Effective mass along ∇z from the ground state's density, in a tetragonal lattice with space group P4̄m2

In the infinite continuum, H = −∇² + (∇²√ρ)/√ρ has ground state √ρ, where

ρ = 1 − 0.15 C₁ − 0.35 C₂ + 0.35 C₃
C₁ = cos z
C₂ = cos x + cos y
C₃ = cos x sin z − cos y sin z

The coordinates are the phases of the reciprocal basis vectors, in which ∇² = ∂x² + ∂y² + 0.25∂z². For small k along ∇z the lowest band is φ|k|². Bound φ = m/m*, which is also a mean-field condensate's superfluid fraction at this density.

Bounds are rounded outwards (lower ones down, upper ones up). Percentages come from the printed numbers.

For periodic u, the state √ρ exp(iκ(z + u)) has energy κ²J, where J = ⟨ρ|∇(z + u)|²⟩ is a mean over the cell. The best u is exact to order κ², so φ = min J/0.25. Subdividing the cell proves 0.14 ≤ ρ ≤ 1.86, so φ ≥ 0.14. By Cauchy–Schwarz, any conserved current also gives a lower bound. A uniform one gives φ ≥ 1/⟨1/ρ⟩ ≥ 0.75, and straight streamlines (Leggett) the mean of each line's harmonic mean, φ ≥ 0.91. At fixed z, ρ averages to 1 − 0.15 cos z, so the best u(z) gives the harmonic mean of that, φ ≤ 0.989.

Any u has a residual r = ∇·ρ∇(z + u), and correcting it would lower J by exactly ⟨r (−∇·ρ∇)⁻¹ r⟩. Replacing ρ there by its extremes puts the minimum between J − R/0.14 and J − R/1.86, where R = ⟨r (−∇²)⁻¹ r⟩. These nine waves are needed, with −∇²f = tf:

wave | t | mean square
f₁ = sin z | 0.25 | 1/2
f₂ = cos x cos z − cos y cos z | 1.25 | 1/2
f₃ = cos x − cos y | 1 | 1
f₄ = sin 2z | 1 | 1/2
f₅ = cos x sin z + cos y sin z | 1.25 | 1/2
f₆ = cos x cos 2z − cos y cos 2z | 2 | 1/2
f₇ = cos x cos y sin 2z | 3 | 1/8
f₈ = cos 2x cos z − cos 2y cos z | 4.25 | 1/2
f₉ = cos 2x sin 2z + cos 2y sin 2z | 5 | 1/2

∇z·∇C₁ = −0.25 f₁, ∇z·∇C₂ = 0 and ∇z·∇C₃ = 0.25 f₂. So u = 0 has r = 0.0375 f₁ + 0.0875 f₂ and R = 0.0375²×(1/2)/0.25 + 0.0875²×(1/2)/1.25 ≈ 0.005875, giving 0.832 ≤ φ ≤ 0.988, which gains nothing from below. Next vary u in f₁ and f₂.

−∇·(C₁∇f₁) = (1/4) f₄
−∇·(C₂∇f₁) = (1/4) f₅
−∇·(C₃∇f₁) = −(1/4) f₆
−∇·(C₁∇f₂) = (1/2) f₃ + (3/4) f₆
−∇·(C₂∇f₂) = (9/8) f₈
−∇·(C₃∇f₂) = (1/4) f₄ − (3/2) f₇ + (5/8) f₉

With coefficients c₁ and c₂, J = 0.25 − 0.0375 c₁ − 0.0875 c₂ + 0.125 c₁² + 0.625 c₂². Near its minimum, u = 0.15 f₁ + 0.07 f₂ has J ≈ 0.244125 and
r = 0.00525 f₃ − 0.0005 f₄ + 0.013125 f₅ + 0.021 f₆ + 0.03675 f₇ + 0.0275625 f₈ − 0.0153125 f₉.
Then R ≈ 0.000376 (its largest parts being 29% from f₆, 24% from f₈ and 18% from f₅), so 0.9657 ≤ φ ≤ 0.9757. The best u has the symmetry of ∇z·∇ρ, and all such waves up to a cutoff give:

symmetrized waves in u | J/0.25 ≤ | φ ≥ | φ ≤ | width/(1 − φ) | time
5 with t ≤ 1.25 | 0.9762 | 0.9675 | 0.9755 | 32% | 5 ms
12 with t ≤ 3.25 | 0.9754 | 0.9714 | 0.9751 | 15% | 1 ms
27 with t ≤ 6 | 0.97473 | 0.97425 | 0.97469 | 1.7% | 1 ms
62 with t ≤ 11.25 | 0.974647 | 0.974590 | 0.974643 | 0.21% | 6 ms
138 with t ≤ 21 | 0.9746365 | 0.9746317 | 0.9746361 | 0.017% | 3 ms
310 with t ≤ 38 | 0.97463553 | 0.97463526 | 0.97463551 | 0.00099% | 15 ms

So 1.02602459 ≤ m*/m ≤ 1.02602486. Second order in ρ − 1 gives 1 − 0.005875/0.25, which is provably too high, by about 7.4% of 1 − φ. Along ∇x, φ lies in [0.9026, 0.9027], so that direction is heavier.

Changing the modulation gives:

ρ | second order | certified φ
1 − 0.075 C₁ − 0.175 C₂ + 0.175 C₃ | 0.9941 | [0.9940, 0.9941]
1 − 0.35 C₂ + 0.35 C₃ | 0.9878 | [0.9868, 0.9869]
1 − 0.15 C₁ + 0.35 C₃ | 0.9765 | [0.9755, 0.9756]
1 − 0.15 C₁ − 0.35 C₂ | 0.9888 | [0.9883, 0.9884]